Weighted clusters for a compass–Heisenberg-type model on an eight-coordinated cubic net, K = −1, J = 0.5

Spins 1/2 with Pauli matrices σ = (X, Y, Z) sit on an infinite eight-coordinated cubic net. Its 3D cell has six sites (A1 to A6), and A2(−1,−1,−1) is A2 shifted by (−1,−1,−1) cells. Each cell's 24 bonds are equivalent, with K = −1: x-bonds A1–A2(−1,−1,−1), A1–A3(−1,−1,−1), A1–A5(0,−1,0), A1–A6, A2–A3, A2–A4(0,0,1), A2–A5(0,0,1), A3–A4, A3–A6, A4–A5, A4–A6, A5–A6(0,1,0); y-bonds A1–A2, A1–A3(−1,−1,0), A1–A5, A1–A6(−1,0,0), A2–A3(−1,0,0), A2–A4(0,1,1), A2–A5, A3–A4(1,1,1), A3–A6(0,1,0), A4–A5(1,0,0), A4–A6(0,0,−1), A5–A6(−1,0,−1).
H = Σ K σᵞᵢσᵞⱼ + J Σ σᵢ·σⱼ counts each bond once, with J = 0.5. Here γ is the bond's own axis. Bound the ground-state energy per site, e.

Bounds are rounded outwards (lower ones down, upper ones up), and a tiny safety margin can shift even round values. Unless stated otherwise, gaps and percentages come from the printed numbers.

Let k be the mean of ⟨σᵞσᵞ⟩ over the bonds and c that of ⟨σ·σ⟩ over the bonds. Then e = −4k + 2c. A symmetry that permutes the bonds' axes permutes X, Y and Z with them, by a rotation that includes time reversal if the permutation is odd. One bond is diagonal in Bell states, with levels −0.5, 1.5, −0.5, −0.5. Term by term, e ≥ −4 × 0.5 = −2.0000.

Any state bounds e from above. These repeat a unit along the given cell vectors, perhaps with commuting or disjoint gates on top, so that interval arithmetic can evaluate them on the infinite lattice.
optimized unit | repeated by | e ≤
18 unentangled spins | (1,1,−1) (1,0,1) (0,1,1) | −1.0416
18 spins with 72 commuting gates exp(−iθSᶻSᶻ), one a bond, in local axes | (1,1,−1) (1,0,1) (0,1,1) | −1.0811
one 16-site and one 2-site cluster | (1,1,−1) (1,0,1) (0,1,1) | −1.0652
one 16-site and one 8-site cluster joined by three 4-site and four 3-site gates | (1,2,1) (1,1,−1) (1,0,1) | −1.0778

For Anderson's cluster bound, spread one cell's total couplings, −24 for k and 12 for c, over the matching terms in a cluster, to make an operator W. Averaged over its symmetry copies, ⟨W⟩ = 6e in the ground state, so e ≥ λ/6 for its lowest eigenvalue λ. The weights can be tuned, and other terms added with weights that cancel over equivalent places, since neither changes that average. These are six of 50 clusters tried with tuned weights, each the best trade-off of bound and simplicity in its size range, except V, picked as a weaker contrast:
I, a square with one of its 19 neighbours: A1, A2, A3, A6, A5(0,−1,0)
II, a square with three of its 19 neighbours: A1, A2, A3, A6, A5, A4, A4(0,0,1)
III, a triangle with six of its 18 neighbours: A1, A2(−1,−1,−1), A3(−1,−1,−1), A5(0,−1,0), A4(−1,−1,0), A6(−1,−1,−1), A5, A4(−1,0,0), A6(−1,0,−1)
IV, a square with seven of its 19 neighbours: A1, A2, A3, A6, A5, A4, A4(0,0,1), A1(1,1,1), A5(1,0,1), A6(0,1,0), A3(−1,−1,0)
V, A1 with four of its eight neighbours and six further sites: A1, A2, A5(0,−1,0), A6(−1,0,0), A3(−1,−1,−1), A3(−1,0,0), A5(0,0,1), A2(0,−1,−1), A6(−1,−1,−1), A1(0,1,1), A1(0,−1,−1)
VI, a triangle with nine of its 18 neighbours: A1, A2(−1,−1,−1), A3(−1,−1,−1), A5(0,−1,0), A4(−1,−1,0), A6(−1,−1,−1), A5, A4(−1,0,0), A6(−1,0,−1), A4, A6(−1,0,0), A5(−1,−1,−1)

The table has certified lower bounds on e, with the number of free weights in brackets. The gap is from a row's best bound to the best trial state's energy, relative to that energy's magnitude, 1.0811.
cluster | sites | bonds | equal weights | tuned weights | added pair terms | added four-site terms | gap | seconds
I | 5 | 6 | −1.7290 | −1.5262 (10) | −1.4694 (20) | none free | 36% | <0.1
II | 7 | 11 | −1.5869 | −1.3607 (20) | −1.3209 (58) | not run | 22% | 0.4
III | 9 | 15 | −1.5603 | −1.3155 (8) | −1.2994 (22) | not run | 20% | 0.8
IV | 11 | 20 | −1.4541 | −1.3053 (38) | −1.2580 (152) | not run | 16% | 24
V | 11 | 16 | −2.0001 | −2.0001 (6) | −2.0001 (19) | not run | 85% | 0.4
VI | 12 | 21 | −1.5389 | −1.2989 (12) | −1.2552 (48) | not run | 16% | 10
On VI, tuned weights close 52% of the gap from −1.5389 and added pair terms 9.5%. The 9 sites of III beat the 11 of V by 0.7007.

Number the sites of VI from 1 to 12. Each row's terms share its weight evenly.
for | terms | equal weight | mean in a ground state of that W | tuned weight
k | 1–2, 1–3, 2–3 | −24/7 | 0.598 | −8.58
k | 1–4, 2–5, 3–6 | −24/7 | 0.207 | −2.75
k | 1–7, 2–8, 3–9 | −24/7 | 0.040 | −2.96
k | 1–11, 2–12, 3–10 | −24/7 | −0.180 | −0.48
k | 4–5, 4–6, 5–6 | −24/7 | 0.715 | −4.66
k | 7–8, 7–9, 8–9 | −24/7 | 0.546 | −3.99
k | 7–10, 8–11, 9–12 | −24/7 | 0.256 | −0.58
c | 1–2, 1–3, 2–3 | 12/7 | 0.456 | 5.23
c | 1–4, 2–5, 3–6 | 12/7 | −0.281 | 0.57
c | 1–7, 2–8, 3–9 | 12/7 | −0.680 | 0.74
c | 1–11, 2–12, 3–10 | 12/7 | −1.237 | 0.11
c | 4–5, 4–6, 5–6 | 12/7 | 0.619 | 2.88
c | 7–8, 7–9, 8–9 | 12/7 | 0.448 | 2.27
c | 7–10, 8–11, 9–12 | 12/7 | −0.348 | 0.2
Equal weights let c be −1.237 on 1–11 but 0.619 on the equivalent 4–5. Tuning gives these two terms the weights 0.037 and 0.96, and both means become 0.032 in a mixture of the tuned W's lowest states. With these rounded weights, interval Cholesky factorization proves W ≥ −7.7935, so e ≥ −1.2990. The table's −1.2989 comes from a separate certificate, with the weights tuned to seven decimals.

That optimum still tells apart operators that the lattice makes equivalent. Added terms equalize the sets (a), (b) and (c) in turn, each the best of up to four tried, using eleven of the 36 further free weights.
set | added terms | mean just before its turn | weight
(a) | Z₁Z₆, Z₂Z₄, Z₃Z₅ | 0.133 | 0.24
(a) | Z₁Z₉, Z₂Z₇, Z₃Z₈ | 0.160 | −0.16
(a) | Z₅Z₁₁, Z₄Z₁₀, Z₆Z₁₂ | −0.277 | −0.32
(a) | Z₇Z₁₁, Z₈Z₁₂, Z₉Z₁₀ | 0.261 | 0.24
(b) | X₁X₅, X₂X₆, X₃X₄ | 0.064 | 0.49
(b) | Y₁Y₈, Y₂Y₉, Y₃Y₇ | 0.001 | 0.1
(b) | X₁X₁₀, X₂X₁₁, X₃X₁₂ | −0.182 | −0.59
(c) | Y₁Y₂, Y₁Y₃, Y₂Y₃ | −0.131 | −0.17
(c) | Y₁Y₄, Y₂Y₅, Y₃Y₆ | −0.109 | −0.06
(c) | X₁X₇, X₂X₈, X₃X₉ | 0.031 | 0.58
(c) | X₁X₁₁, X₂X₁₂, X₃X₁₀ | −0.164 | 0.05
(c) | X₄X₆, X₄X₅, X₅X₆ | −0.146 | −0.03
(c) | X₇X₉, X₇X₈, X₈X₉ | −0.146 | −0.28
(c) | Y₈Y₁₁, Y₇Y₁₀, Y₉Y₁₂ | −0.183 | −0.09
The 14 earlier weights are now −8.37, −2.71, −3.41, −1.18, −2.46, −4.69, −1.18, 4.95, 0.89, 0.97, 0.56, 1.47, 2.7, 0.46. With this rounding, W ≥ −7.6347, so e ≥ −1.2725, a gain of 0.0265. With unrounded weights, the three steps bring 32%, 31% and 37% of the gain. The table's −1.2552 comes from a separate certificate, with all 48 free weights tuned to seven decimals.

The best lower bound is the table's entry for VI with added pair terms, whose certificate isn't printed. So −1.2552 ≤ e ≤ −1.0811, which is 0.0395 to 0.2136 below the unentangled state's −1.0416. Diagonalizing 12 sites with periods (1,1,0) (1,0,1) (0,1,1) gives an uncertified −1.1162.
uncertified mean | optimum of cluster VI | best trial state | difference × coefficient in e
k | 0.3187 | 0.2750 | 0.1748
c | 0.0099 | 0.0095 | −0.0008
The last column adds up to 0.1740, which differs from cluster VI's gap of 0.1741 owing to rounding.

Retuning cluster IV, without added terms, at other values of J gives these bounds, beside its uncertified means:
J | e ≥ | k | c
−0.1 | −2.7367 | 0.59 | 0.94
0.1 | −2.0139 | 0.59 | 0.84
0.3 | −1.5179 | 0.50 | 0.41
0.7 | −1.4336 | −0.20 | −0.79
0.9 | −2.1187 | −0.27 | −0.88
1.3 | −3.5547 | −0.29 | −0.90
Used as a trial state at another J, the original ground state has energy e + (4c)(J − 0.5), which can't be below that row's bound. Since e ≤ −1.0811, J = 0.7 gives c ≥ (−1.4336 + 1.0811)/0.8 ≥ −0.441 and J = 0.3 gives c ≤ (−1.5179 + 1.0811)/(−0.8) ≤ 0.546.